Bazley's bounds for two charged anyons with statistics parameter 1/2 in a trap, with screened Coulomb repulsion

Two anyons in a plane gain the phase exp(iπα), α = 1/2, on exchange, and their wavefunction vanishes at contact. They have H = ½(p₁² + p₂² + r₁² + r₂²) + V in oscillator units, with V = 5/(0.25r + r³) at distance r. E is the lowest level with relative angular momentum −2 + α and an unexcited centre of mass.

Bounds are rounded outwards (lower ones down, upper ones up). Gaps and other percentages come from the printed numbers.

Write the state as f(r) times the free r^(3/2) exp(−r²/4). On f, H = 7/2 + K + V, and means ⟨…⟩ have the weight r⁴ exp(−r²/2). Here Krᵏ = k rᵏ − k(k + 3) rᵏ⁻², so Kr² = −10 + 2r² and Kr⁴ = −28r² + 4r⁴. ⟨Krᵏ⟩ = 0 and ⟨r⟩ = μ = (8/3)√(2/π) ≈ 2.127692 give ⟨r²⟩ = 5, ⟨r³⟩ = 6μ, ⟨r⁴⟩ = 35, ⟨r⁵⟩ = 48μ, ⟨r⁶⟩ = 315, ⟨r⁷⟩ = 480μ, ⟨r⁸⟩ = 3465, ⟨r⁹⟩ = 5760μ and ⟨r¹¹⟩ = 80640μ.

K has eigenfunctions f₀ = 1, f₁ = 1 − (1/5)r² and f₂ = 1 − (2/5)r² + (1/35)r⁴, at 0, 2 and 4, and ⟨f₁²⟩ = ⟨1 − (2/5)r² + (1/25)r⁴⟩ = 1 − 2 + 7/5 = 2/5 and ⟨f₂²⟩ = ⟨1 − (4/5)r² + (38/175)r⁴ − (4/175)r⁶ + (1/1225)r⁸⟩ = 1 − 4 + 38/5 − 36/5 + 99/35 = 8/35. If P projects on the first n, Schwarz's inequality gives Bazley's V ≥ P(PV⁻¹P)⁻¹P. K plus this smaller operator is an n × n matrix with all other levels untouched, so its levels are lower bounds. V⁻¹ = (0.25r + r³)/5 needs
⟨f₀|0.25r + r³|f₀⟩ = ⟨(1/4)r + r³⟩ = (1/4)μ + 6μ = (25/4)μ
⟨f₀|0.25r + r³|f₁⟩ = ⟨(1/4)r + (19/20)r³ − (1/5)r⁵⟩ = (1/4)μ + (57/10)μ − (48/5)μ = −(73/20)μ
⟨f₁|0.25r + r³|f₁⟩ = ⟨(1/4)r + (9/10)r³ − (39/100)r⁵ + (1/25)r⁷⟩ = (1/4)μ + (27/5)μ − (468/25)μ + (96/5)μ = (613/100)μ
⟨f₀|0.25r + r³|f₂⟩ = ⟨(1/4)r + (9/10)r³ − (11/28)r⁵ + (1/35)r⁷⟩ = (1/4)μ + (27/5)μ − (132/7)μ + (96/7)μ = (71/140)μ
⟨f₁|0.25r + r³|f₂⟩ = ⟨(1/4)r + (17/20)r³ − (401/700)r⁵ + (3/28)r⁷ − (1/175)r⁹⟩ = (1/4)μ + (51/10)μ − (4812/175)μ + (360/7)μ − (1152/35)μ = −(2543/700)μ
⟨f₂|0.25r + r³|f₂⟩ = ⟨(1/4)r + (4/5)r³ − (261/350)r⁵ + (37/175)r⁷ − (111/4900)r⁹ + (1/1225)r¹¹⟩ = (29833/4900)μ.
Normalized, V⁻¹ ≈ [[2.660, −2.456, 0.4514], [−2.456, 6.521, −5.113], [0.4514, −5.113, 11.33]], which is inverted before rounding.
n = 1 gives the level 5/((25/4)μ) ≈ 0.376 < 2, so E − 7/2 ≥ 0.375.
For n = 2, inverting and adding K gives [[0.576442, 0.217079], [0.217079, 2.235090]], with lowest eigenvalue 1.405766 − √(0.829324² + 0.217079²) ≈ 0.549 < 4, so E − 7/2 ≥ 0.548.
For n = 3, inverting and adding K gives [[0.695, 0.371, 0.140], [0.371, 2.436, 0.182], [0.140, 0.182, 4.165]], with lowest eigenvalue 0.616 < 6, so E − 7/2 ≥ 0.616.

Rayleigh–Ritz in the same functions gives upper bounds. Here are the bounds on E − 7/2, with gaps relative to V's shift of this level, about 0.678.
n | lower | upper | gap
1 | 0.375 | 1.025 | 96%
2 | 0.548 | 0.722 | 26%
4 | 0.645 | 0.685 | 5.9%
8 | 0.6730 | 0.6788 | 0.86%
16 | 0.67753 | 0.67805 | 0.077%
32 | 0.677965 | 0.677995 | 0.0044%
The last step divides the gap by 0.077/0.0044 ≈ 18 ≈ 2^4.2, and 88% of the rest is the lower bound's, measured from the middle of the final enclosure. Even functions miss the cusp f′(0)/f(0) = 5. Inner projections and Rayleigh–Ritz on 16 powers of r, odd ones included (0.13 s), give 0.677991409 ≤ E − 7/2 ≤ 0.677991454. Altogether 4.177991409 ≤ E ≤ 4.177991454.